The hyperfine ground state of an organic radical with 21 nuclei

A spin 1/2, S₁, has H = Σ A S₁·I (model values, MHz) with 2 × ¹⁴N (I = 1, A = 40), 4 × ¹H (I = 1/2, A = 30), 4 × ¹H (I = 1/2, A = 15), 4 × ¹⁴N (I = 1, A = 12), 2 × ¹⁹F (I = 1/2, A = 8), 2 × ¹H (I = 1/2, A = 6), 2 × ¹⁹F (I = 1/2, A = −5) and 1 × ²H (I = 1, A = −50). Bound the lowest energy E₀.

Bounds are rounded outwards (lower ones down, upper ones up), term by term in the sums for δ. Errors come from the printed bounds.

E₀ is at least the sum of the minima of H's parts, and for spins a ≤ b a dot product lies between −a(b+1) and ab. Nucleus by nucleus, E₀ ≥ −2×40×(1/2)×(1 + 1) − 4×30×(1/2)×(1/2 + 1) − 4×15×(1/2)×(1/2 + 1) − 4×12×(1/2)×(1 + 1) − 2×8×(1/2)×(1/2 + 1) − 2×6×(1/2)×(1/2 + 1) − 2×5×(1/2)×(1/2) − 50×(1/2)×1 = −311.5.

Call the groups' total spins S₂ to S₉. A star of bonds has no sign problem, so by Perron–Frobenius the ground state has each at its largest size, K = 2×1 = 2 for S₂, 4×1/2 = 2 for S₃, 4×1/2 = 2 for S₄, 4×1 = 4 for S₅, 2×1/2 = 1 for S₆, 2×1/2 = 1 for S₇, 2×1/2 = 1 for S₈ and 1 for S₉. Lieb–Mattis gives its total spin, S = |2 + 2 + 2 + 4 + 1 + 1 − 1 − 1 − 1/2| = 19/2. The collinear state gives E₀ ≤ −(1/2)×(40×2 + 30×2 + 15×2 + 12×4 + 8×1 + 6×1 + 5×1 + 50×1) = −143.5, and group by group E₀ ≥ −40×(1/2)×(2 + 1) − 30×(1/2)×(2 + 1) − 15×(1/2)×(2 + 1) − 12×(1/2)×(4 + 1) − 8×(1/2)×(1 + 1) − 6×(1/2)×(1 + 1) − 5×(1/2)×1 − 50×(1/2)×1 = −199.

Slice the couplings into nested layers, each with one coupling to a sum of spins S(…):
  10 S₁·S₂ ≥ −10×(1/2)×(2 + 1) = −15
  15 S₁·S(2,3) ≥ −15×(1/2)×(4 + 1) = −37.5
  3 S₁·S(2,3,4) ≥ −3×(1/2)×(6 + 1) = −10.5
  4 S₁·S(2,3,4,5) ≥ −4×(1/2)×(10 + 1) = −22
  2 S₁·S(2…6) ≥ −2×(1/2)×(11 + 1) = −12
  6 S₁·S(2…7) ≥ −6×(1/2)×(12 + 1) = −39
  −5 S₁·S₈ ≥ −5×(1/2)×1 = −2.5
  −50 S₁·S₉ ≥ −50×(1/2)×1 = −25
So E₀ ≥ −163.5.

The negative couplings give at least −27.5, and the positive ones can be treated better. For spin 1/2 and A > 0 the ground state has every group up and the central spin down, mixed with single flip-flops. Its energy is −ΣAK/2 − δ, where the secular equation reads δ = Σ A²K/(2ΣAK + 2δ − A). Here 2ΣAK = 464 and A²K = 40²×2 = 3200, 30²×2 = 1800, 15²×2 = 450, 12²×4 = 576, 8²×1 = 64, 6²×1 = 36. The right side falls with δ, so upper and lower bounds alternate, starting from half the largest A:
  δ ≤ 20 gives δ ≥ 3200/464 + 1800/474 + 450/489 + 576/492 + 64/496 + 36/498 ≥ 6.89 + 3.79 + 0.92 + 1.17 + 0.12 + 0.07 = 12.96
  δ ≥ 12.96 gives δ ≤ 3200/449.92 + 1800/459.92 + 450/474.92 + 576/477.92 + 64/481.92 + 36/483.92 ≤ 7.12 + 3.92 + 0.95 + 1.21 + 0.14 + 0.08 = 13.42
  δ ≤ 13.42 gives δ ≥ 3200/450.84 + 1800/460.84 + 450/475.84 + 576/478.84 + 64/482.84 + 36/484.84 ≥ 7.097 + 3.905 + 0.945 + 1.202 + 0.132 + 0.074 = 13.355
  δ ≥ 13.355 gives δ ≤ 3200/450.71 + 1800/460.71 + 450/475.71 + 576/478.71 + 64/482.71 + 36/484.71 ≤ 7.1 + 3.908 + 0.946 + 1.204 + 0.133 + 0.075 = 13.366
So E₀ ≥ −27.5 − (464/4 + 13.366) = −156.866.

From above, couple spins of sizes a and b to c (a ⊗ b → c), step by step. In a coupled state Sᵢ acts as gᵢS(X) (projection theorem), with g = 1 at first. Joining X to Y adds the energy G times the product S(X)·S(Y), where G = Σ A gᵢgⱼ over the bonds between them:
  Align S(1,9) to 3/2: g = 1/3 for spin 1/2 and 2/3 for spin 1, inner bonds −50×0.5 = −25.
  Align S(2,3,4,5) to 10: g = 1/5 for spin 2 and 2/5 for spin 4.
  Align S(6,7) to 2: g = 1/2.
  S(1,9) with S(2,3,4,5), 3/2 ⊗ 10 → 17/2: product (80.75 − 3.75 − 110)/2 = −16.5, G = 40×(1/5)×(1/3) + 30×(1/5)×(1/3) + 15×(1/5)×(1/3) + 12×(1/3)×(2/5) = 109/15, energy −119.9; g scales by (3.75 − 16.5)/80.75 = −3/19 and 22/19.
  S(1…5,9) with S(6,7), 17/2 ⊗ 2 → 21/2: product (120.75 − 80.75 − 6)/2 = 17, G = 8×(−1/19)×(1/2) + 6×(−1/19)×(1/2) = −7/19, energy −119/19; g scales by (80.75 + 17)/120.75 = 17/21 and 4/21.
  S(1…7,9) with S₈, 21/2 ⊗ 1 → 19/2: product (99.75 − 120.75 − 2)/2 = −11.5, G = −5×(−17/399) = 85/399, energy −1955/798.
So E₀ ≤ −25 − 119.9 − 119/19 − 1955/798 < −153.61, with S = 19/2.

Diagonalizing 943 states certifies −156.56 ≤ E₀ ≤ −156.55 MHz. Measured from the upper end, and relative to the 13.05 that it gains below the collinear state, the errors are 1187% for nuclei, 325% for groups, 53% for layers, 2.4% for δ and 23% for the coupled state. At total Sᶻ = 19/2, ⟨Sᶻ⟩ ≈ −0.437 for S₁, 1.908 for S₂, 1.931 for S₃, 1.965 for S₄, 3.943 for S₅, 0.991 for S₆, 0.993 for S₇, −0.903 for S₈ and −0.889 for S₉, which add up to it apart from rounding.